The quadrupole moment Θ_xx of HSP from density matrices under an energy cap

HSP lies in the yz plane, with z pointing from S to P and H on the +y side. It has S–H = 1.39 Å, S–P = 1.99 Å and ∠HSP = 108°. Ĥ is the Coulomb Hamiltonian of 10 electrons (22 more are frozen) in 8 orbitals: 10a′² 11a′² 12a′² 3a″² 13a′² of Hartree–Fock (RHF) in cc-pVDZ, and the 3 virtual combinations closest to the STO-3G space. Its rounded integrals define a finite-basis problem, not the continuum one. Energies are in mEh, with totals counted from E(RHF) = −738.797 Eh. The Fock levels are 10a′ −732 (55% on P), 11a′ −551 (55% on S), 12a′ −448 (51% on S), 3a″ −429 (85% on S), 13a′ −301 (89% on P), 4a″ 92 (85% on P), 14a′ 333 (52% on P) and 15a′ 370 (50% on S). Percentages are uncertified weights of orbitals on atoms and, below, of vectors in excitations i → a of the RHF determinant (only the largest are listed).

ψ is the lowest of 616 ¹A′ states (in Cs), and A is the quadrupole moment Θ_xx, ½Σq(3x² − r²) over all charges q, about the centre of nuclear charge (in ea₀²). Operators are projected on these states. Enclose ⟨A⟩ in ψ by semidefinite programs over the 616 elements of the one- and two-electron density matrices, given the electron number N, the spin S and an upper bound U on the energy. Bounds are rounded outwards. Widths are taken from the printed bounds; other table entries, intermediate steps and diagnostics use unrounded values.

The one-electron matrix of A has the rounded eigenvalues −0.98, 0.52, 0.64, 1.98, 2.91, 3.42, 4.9, 6.39, and the nuclei and frozen electrons add −23.08. Filling the unrounded ones from either end with 5 pairs gives A₋ = −13 ≤ A ≤ A₊ = 16.2. Shell by shell, RHF gives −23.083 (nuclei and frozen electrons) + 2×2.780 (10a′) + 2×3.381 (11a′) + 2×3.507 (12a′) − 2×0.941 (3a″) + 2×3.626 (13a′) ≈ 1.62. Every state has ⟨O†O⟩ ≥ 0 for O ~ aa (D), a†a† (Q) and a†a (G), and ⟨O†O + OO†⟩ ≥ 0 for aaa (T1). For O ~ a†a that keep its spin and spatial symmetry, the eigenstate ψ also obeys 16 Brillouin equations ⟨[Ĥ, O]⟩ = 0 (B) and, being the lowest, stability, ⟨[O†, [Ĥ, O]]⟩ ≥ 0 (St). So ⟨A⟩ lies between the extremes of A over all density matrices that pass these tests and have ⟨Ĥ⟩ ≤ U; no gap is needed. With U = −50.68, from full CI, verified dual solutions give these intervals, whose widths are in units of 0.141, the distance from RHF's 1.624 to the uncertified true 1.483:
conditions | largest block | seconds | energy ≥ | ⟨A⟩ | width
D and occupations ≤ 2 | 24 | 0.45 | −3710 | [−13.0, 16.2] | 210
DQ | 24 | 0.63 | −405 | [−5.8, 6.6] | 88
DQG | 40 | 1.7 | −58.9 | [0.6, 2.3] | 12
DQG + B | 40 | 1.8 | −58.9 | [1.04, 1.67] | 4.5
DQG + T1 | 94 | 8.0 | −55.1 | [0.8, 2.1] | 9.2
DQG + T1 + B | 94 | 7.1 | −55.1 | [1.22, 1.62] | 2.8

B removes 63% of the DQG width. It cannot raise the energy bound, since the relaxed set is closed under orbital rotations. T1 takes the distance from that bound to U from 8.22 to 4.42, for which a square-root law predicts a width of 1.7×√(4.42/8.22) ≈ 1.2; it is 1.3. Keeping occupations between 0 and 2, DQG + B gives [0.97, 1.71] without D, [−0.5, 2.1] without Q and [−4.5, 5.1] without G.

On states of this N and S, with the squares O†O sorted by O's spin, the DQG certificates read, with rounded multipliers, A − 0.6 ⪰ 0.0525(U − Ĥ) + squares, whose mean in ψ includes 47% from singlet G, 24% from triplet G and 15% from singlet Q; and 2.3 − A ⪰ 0.0494(U − Ĥ) + squares, whose mean in ψ includes 43% from singlet G, 27% from triplet G and 18% from singlet Q. DQG's extreme one-electron density matrices (uncertified) differ most in:
element | of A | at the minimum | in ψ | at the maximum
10a′–14a′ | 1.94 | −0.100 | −0.018 | 0.068
11a′–15a′ | 1.83 | −0.086 | −0.009 | 0.074
12a′–14a′ | 0.71 | −0.070 | −0.017 | 0.023
13a′–15a′ | 0.52 | 0.022 | 0.047 | 0.090
The minimum has |⟨[Ĥ, O]⟩| = 140 for the rotation of 10a′ into 14a′, and a violated doublet T1 condition, led by a(13a′) a(13a′) a(15a′). The maximum has |⟨[Ĥ, O]⟩| = 150 for the rotation of 10a′ into 14a′, and a violated doublet T1 condition, led by a(10a′) a(11a′) a(15a′).

Looser caps give these intervals, beside the extremes over genuine states under the same cap:
cap U | all ¹A′ states (uncertified) | DQG | DQG + B | DQG + B + St
none | – | [−13.0, 16.2] | [−8.2, 12.9] | [−6.7, 11.8]
0 (RHF) | [−0.8, 3.5] | [−1.3, 3.7] | [−0.8, 2.3] | [−0.8, 2.3]
−47.9 (CISD) | [1.00, 1.96] | [0.4, 2.4] | [0.94, 1.71] | [0.94, 1.71]
−50.68 (full CI) | [1.455, 1.510] | [0.6, 2.3] | [1.04, 1.67] | [1.04, 1.67]

Under the RHF and CISD caps, DQG + B gives a narrower interval than perfect knowledge of which density matrices belong to states would. With no cap, B and St leave 63% of DQG's interval, and B alone 72%. ⟨A⟩ is positive, as DQG is the first to prove.